Anticommutation bounds for the XY model in a field on a 9-site fragment of the face-centred cubic lattice

With Pauli matrices X, Y, Z on 9 sites, H is the sum of
4XᵢXⱼ − YᵢYⱼ on i–j = 1–5, 1–6, 2–5, 2–7, 3–6, 3–8, 4–7, 4–8, 5–6, 5–7, 5–9, 6–8, 6–9, 7–8, 7–9, 8–9
−2Zᵢ on every site
Bound its lowest eigenvalue E₀.

Bounds, including those on the stars' eigenvalues, are rounded outwards (lower ones down, upper ones up). Percentages come from the printed bounds.

The 41 terms alone give E₀ ≥ −16×4 − 16×1 − 9×2 = −98. If strings P anticommute in pairs, (Σ cP)² = Σ c². Split H into such groups, and add up their minima:
  4X₁X₅ − Y₁Y₆ − 2Z₁ ≥ −√21
  −Y₁Y₅ + 4X₁X₆ ≥ −√17
  4X₂X₅ − Y₂Y₇ − 2Z₂ ≥ −√21
  −Y₂Y₅ + 4X₅X₉ − 2Z₅ ≥ −√21
  4X₂X₇ − Y₅Y₇ − 2Z₇ ≥ −√21
  4X₃X₆ − Y₃Y₈ − 2Z₃ ≥ −√21
  −Y₃Y₆ + 4X₃X₈ ≥ −√17
  4X₄X₇ − Y₄Y₈ − 2Z₄ ≥ −√21
  −Y₄Y₇ + 4X₄X₈ ≥ −√17
  4X₅X₆ − Y₆Y₉ − 2Z₆ ≥ −√21
  −Y₅Y₆ + 4X₆X₈ ≥ −√17
  4X₅X₇ − Y₅Y₉ ≥ −√17
  −Y₆Y₈ + 4X₇X₈ ≥ −√17
  4X₆X₉ − Y₇Y₉ ≥ −√17
  −Y₇Y₈ + 4X₈X₉ − 2Z₈ ≥ −√21
  4X₇X₉ − Y₈Y₉ − 2Z₉ ≥ −√21
So E₀ ≥ −9×√21 − 7×√17 ≥ −70.105.

Halving some terms between two groups does better:
  4X₁X₅ − Y₁Y₆ − 2Z₁ ≥ −√21
  −Y₁Y₅ + 4X₅X₉ − Z₅ ≥ −√18
  4X₁X₆ − Y₆Y₈ − Z₆ ≥ −√18
  4X₂X₅ − Y₂Y₇ − Z₂ ≥ −√18
  −Y₂Y₅ + 4X₂X₇ − Z₂ ≥ −√18
  4X₃X₆ − Y₃Y₈ − Z₃ ≥ −√18
  −Y₃Y₆ + 4X₃X₈ − Z₃ ≥ −√18
  4X₄X₇ − Y₄Y₈ − 2Z₄ ≥ −√21
  −Y₄Y₇ + 4X₅X₇ − Z₇ ≥ −√18
  4X₄X₈ − Y₈Y₉ − Z₈ ≥ −√18
  4X₅X₆ − Y₅Y₉ − Z₅ ≥ −√18
  −Y₅Y₆ + 4X₆X₈ − Z₆ ≥ −√18
  −Y₅Y₇ + 4X₇X₈ − Z₇ ≥ −√18
  4X₆X₉ − Y₇Y₉ − Z₉ ≥ −√18
  −Y₆Y₉ + 4X₇X₉ − Z₉ ≥ −√18
  −Y₇Y₈ + 4X₈X₉ − Z₈ ≥ −√18
So E₀ ≥ −2×√21 − 14×√18 ≥ −68.563.

Or split H into stars, each with the field on a site and half of each of its bonds. Their lowest eigenvalues are at least −4.583 for {1,2,3,4}, −10.276 for {5,6,7,8} and −8.328 for {9}, so E₀ ≥ −67.764.

From above, take a stabilizer state with X₁X₅ = X₁X₆ = X₂X₅ = X₂X₇ = X₃X₆ = X₃X₈ = X₄X₇ = X₅X₉ = −1. Then X₄X₈ = X₁X₅·X₁X₆·X₂X₅·X₂X₇·X₃X₆·X₃X₈·X₄X₇ = −1, X₆X₉ = X₁X₅·X₁X₆·X₅X₉ = −1, X₇X₉ = X₂X₅·X₂X₇·X₅X₉ = −1, X₈X₉ = X₁X₅·X₁X₆·X₃X₆·X₃X₈·X₅X₉ = −1, X₅X₆ = X₁X₅·X₁X₆ = +1 (frustrated), X₅X₇ = X₂X₅·X₂X₇ = +1 (frustrated), X₆X₈ = X₃X₆·X₃X₈ = +1 (frustrated) and X₇X₈ = X₁X₅·X₁X₆·X₂X₅·X₂X₇·X₃X₆·X₃X₈ = +1 (frustrated). The other 25 terms average 0, as each anticommutes with one of these (Y₁Y₅ with X₁X₆, Y₁Y₆ with X₁X₅, Y₂Y₅ with X₁X₅, Y₂Y₇ with X₂X₅, Y₃Y₆ with X₁X₆, Y₃Y₈ with X₃X₆, Y₄Y₇ with X₂X₇, Y₄Y₈ with X₃X₈, …). So E₀ ≤ −12×4 + 4×4 = −32.

Diagonalization certifies −38.71577 ≤ E₀ ≤ −38.71576. Relative to that upper bound, the groups are 77% off, the stars 75% and the stabilizer state 17%. A moment bound minimizes ⟨H⟩ requiring only ⟨O†O⟩ ≥ 0, for O in the span of 1 and:
  the 27 single Paulis (27 moments after symmetry): E₀ ≥ −50.001, 29% off
  the 41 terms, knowing only which anticommute (Lovász): E₀ ≥ −68.382, 77% off
  the terms, with their true products (97 moments): E₀ ≥ −41.631, 7.5% off
  + all strings on a site or bond (288 moments, 0.4 s): E₀ ≥ −38.977, 0.67% off
  + products of touching terms (667 moments, 3 s): E₀ ≥ −38.732, 0.042% off
  + products of any two terms (2324 moments, 160 s): E₀ ≥ −38.7158, <0.001% off

Uncertified means of each type of term:
term | Lovász | last relaxation | a ground state
XX | −0.936 | −0.369 | −0.369
YY | 0.234 | 0.340 | 0.340
Z | 0.263 | 0.537 | 0.537